Local energies for the spin-1 XXZ model on a square

The bonds ⟨ij⟩ are 1–2, 1–4, 2–3, 3–4. H = Σ J [SᵢˣSⱼˣ + SᵢʸSⱼʸ + Δ SᵢᶻSⱼᶻ], in the sector whose total Sᶻ is N below its maximum. Enclose the lowest eigenvalue E₀ for
  (a) N = 4; J = 2; Δ = 1
  (b) N = 4; J = 2; Δ = 0
  (c) N = 4; J = 2; Δ = 2
  (d) N = 4; J = 2; Δ = 3

Bounds are rounded outwards (lower ones down, upper ones up). Percentages come from the rounded numbers as printed.

(a) Turn sites 1 and 3 by π about z, which reverses the sign of the transverse terms (Marshall). Label each site by its number m of steps down from Sᶻ = 1, and write each coefficient as ψ times the root of the product of the binomial coefficients C(2, m). No off-diagonal element is positive, so by Perron–Frobenius some ground state is nonnegative and has every symmetry. Up to the site permutations (1 2 3 4) and (1 3), and flipping all spins, the amplitudes (with their weights) are ψ₁ on 2200 (4), ψ₂ on 2110 (32), ψ₃ on 2101 (16), ψ₄ on 2020 (2), ψ₅ on 1111 (16). The weight w counts the configurations that share an amplitude, times that product. H is symmetric for the squared norm Σ wψ², and ⟨H⟩ = Σ wψ(Hψ)/Σ wψ². On the amplitudes, H acts as
  (Hψ)₁ = −8ψ₂
  (Hψ)₂ = −ψ₁ − 2ψ₂ − 4ψ₃ − ψ₄ − 4ψ₅
  (Hψ)₃ = −8ψ₂
  (Hψ)₄ = −16ψ₂ − 8ψ₄
  (Hψ)₅ = −8ψ₂
The row sums are −8, −12, −8, −24, −8, so E₀ ≥ −24 (Gershgorin).

For any positive ψ, the lowest level is a weighted average of the entry-by-entry ratios Hψ/ψ, as the overlap of ψ with that nonnegative ground state shows. So the least ratio is a lower bound (Barta), while ⟨H⟩ is an upper bound. ψ = (1, 1, 1, 3, 1) gives Hψ = (−8, −14, −8, −40, −8), with ratios of about −8, −14, −8, −13.33, −8. The least gives E₀ ≥ −14, and ⟨H⟩ = (−32 − 448 − 128 − 240 − 128)/(4 + 32 + 16 + 18 + 16) = −488/43 ≤ −11.3488.

ψ = (2, 3, 2, 12, 2) gives Hψ = (−24, −36, −24, −144, −24), and the ratios are all equal, so E₀ = −12.

(b) Now
  (Hψ)₁ = −8ψ₂
  (Hψ)₂ = −ψ₁ − 4ψ₃ − ψ₄ − 4ψ₅
  (Hψ)₃ = −8ψ₂
  (Hψ)₄ = −16ψ₂
  (Hψ)₅ = −8ψ₂
The row sums are −8, −10, −8, −16, −8, so E₀ ≥ −16.

ψ = (2, 2, 2, 3, 2) gives Hψ = (−16, −21, −16, −32, −16), with ratios of about −8, −10.5, −8, −10.67, −8. The least gives E₀ ≥ −32/3 ≥ −10.6667, and ⟨H⟩ = (−128 − 1344 − 512 − 192 − 512)/(16 + 128 + 64 + 18 + 64) = −1344/145 ≤ −9.2689.

ψ = (6, 7, 6, 12, 6) gives Hψ = (−56, −66, −56, −112, −56), with ratios of about −9.33, −9.43, −9.33, −9.33, −9.33. The least gives E₀ ≥ −66/7 ≥ −9.4286, and ⟨H⟩ = (−1344 − 14784 − 5376 − 2688 − 5376)/(144 + 1568 + 576 + 288 + 576) = −1848/197 ≤ −9.3807.

ψ = (29, 34, 29, 58, 29) gives Hψ = (−272, −319, −272, −544, −272), with ratios of about −9.38, −9.38, −9.38, −9.38, −9.38. The least gives E₀ ≥ −319/34 ≥ −9.3824, and ⟨H⟩ = (−31552 − 347072 − 126208 − 63104 − 126208)/(3364 + 36992 + 13456 + 6728 + 13456) ≤ −9.3808.

Hence −9.3824 ≤ E₀ ≤ −9.3808, a gap of 0.017% of the trial energy's depth below the best unsymmetrized configuration (at 0). Numerically (uncertified) E₀ ≈ −9.38083, so the lower bound has 98% of the slack.

(c) Now
  (Hψ)₁ = −8ψ₂
  (Hψ)₂ = −ψ₁ − 4ψ₂ − 4ψ₃ − ψ₄ − 4ψ₅
  (Hψ)₃ = −8ψ₂
  (Hψ)₄ = −16ψ₂ − 16ψ₄
  (Hψ)₅ = −8ψ₂
The row sums are −8, −14, −8, −32, −8, so E₀ ≥ −32.

ψ = (1, 1, 1, 6, 1) gives Hψ = (−8, −19, −8, −112, −8), with ratios of about −8, −19, −8, −18.67, −8. The least gives E₀ ≥ −19, and ⟨H⟩ = (−32 − 608 − 128 − 1344 − 128)/(4 + 32 + 16 + 72 + 16) = −16.

ψ = (1, 2, 1, 18, 1) gives Hψ = (−16, −35, −16, −320, −16), with ratios of about −16, −17.5, −16, −17.78, −16. The least gives E₀ ≥ −160/9 ≥ −17.7778, and ⟨H⟩ = (−64 − 2240 − 256 − 11520 − 256)/(4 + 128 + 16 + 648 + 16) = −512/29 ≤ −17.6551.

Hence −17.7778 ≤ E₀ ≤ −17.6551, a gap of 7.4% of the trial energy's depth below the best unsymmetrized configuration (at −16). Numerically E₀ ≈ −17.6679, so the lower bound has 90% of the slack.

(d) Now
  (Hψ)₁ = −8ψ₂
  (Hψ)₂ = −ψ₁ − 6ψ₂ − 4ψ₃ − ψ₄ − 4ψ₅
  (Hψ)₃ = −8ψ₂
  (Hψ)₄ = −16ψ₂ − 24ψ₄
  (Hψ)₅ = −8ψ₂
The row sums are −8, −16, −8, −40, −8, so E₀ ≥ −40.

ψ = (1, 1, 1, 6, 1) gives Hψ = (−8, −21, −8, −160, −8), with ratios of about −8, −21, −8, −26.67, −8. The least gives E₀ ≥ −80/3 ≥ −26.6667, and ⟨H⟩ = (−32 − 672 − 128 − 1920 − 128)/(4 + 32 + 16 + 72 + 16) = −144/7 ≤ −20.5714.

ψ = (1, 1, 1, 10, 1) gives Hψ = (−8, −25, −8, −256, −8), with ratios −8, −25, −8, −25.6, −8. The least gives E₀ ≥ −128/5 = −25.6, and ⟨H⟩ = (−32 − 800 − 128 − 5120 − 128)/(4 + 32 + 16 + 200 + 16) = −1552/67 ≤ −23.1641.

ψ = (1, 3, 1, 48, 1) gives Hψ = (−24, −75, −24, −1200, −24), with ratios −24, −25, −24, −25, −24. The least gives E₀ ≥ −25, and ⟨H⟩ = (−96 − 7200 − 384 − 115200 − 384)/(4 + 288 + 16 + 4608 + 16) = −3424/137 ≤ −24.9927.

Hence −25 ≤ E₀ ≤ −24.9927, a gap of 0.74% of the trial energy's depth below the best unsymmetrized configuration (at −24). Numerically E₀ ≈ −24.99303, so the lower bound has 95% of the slack.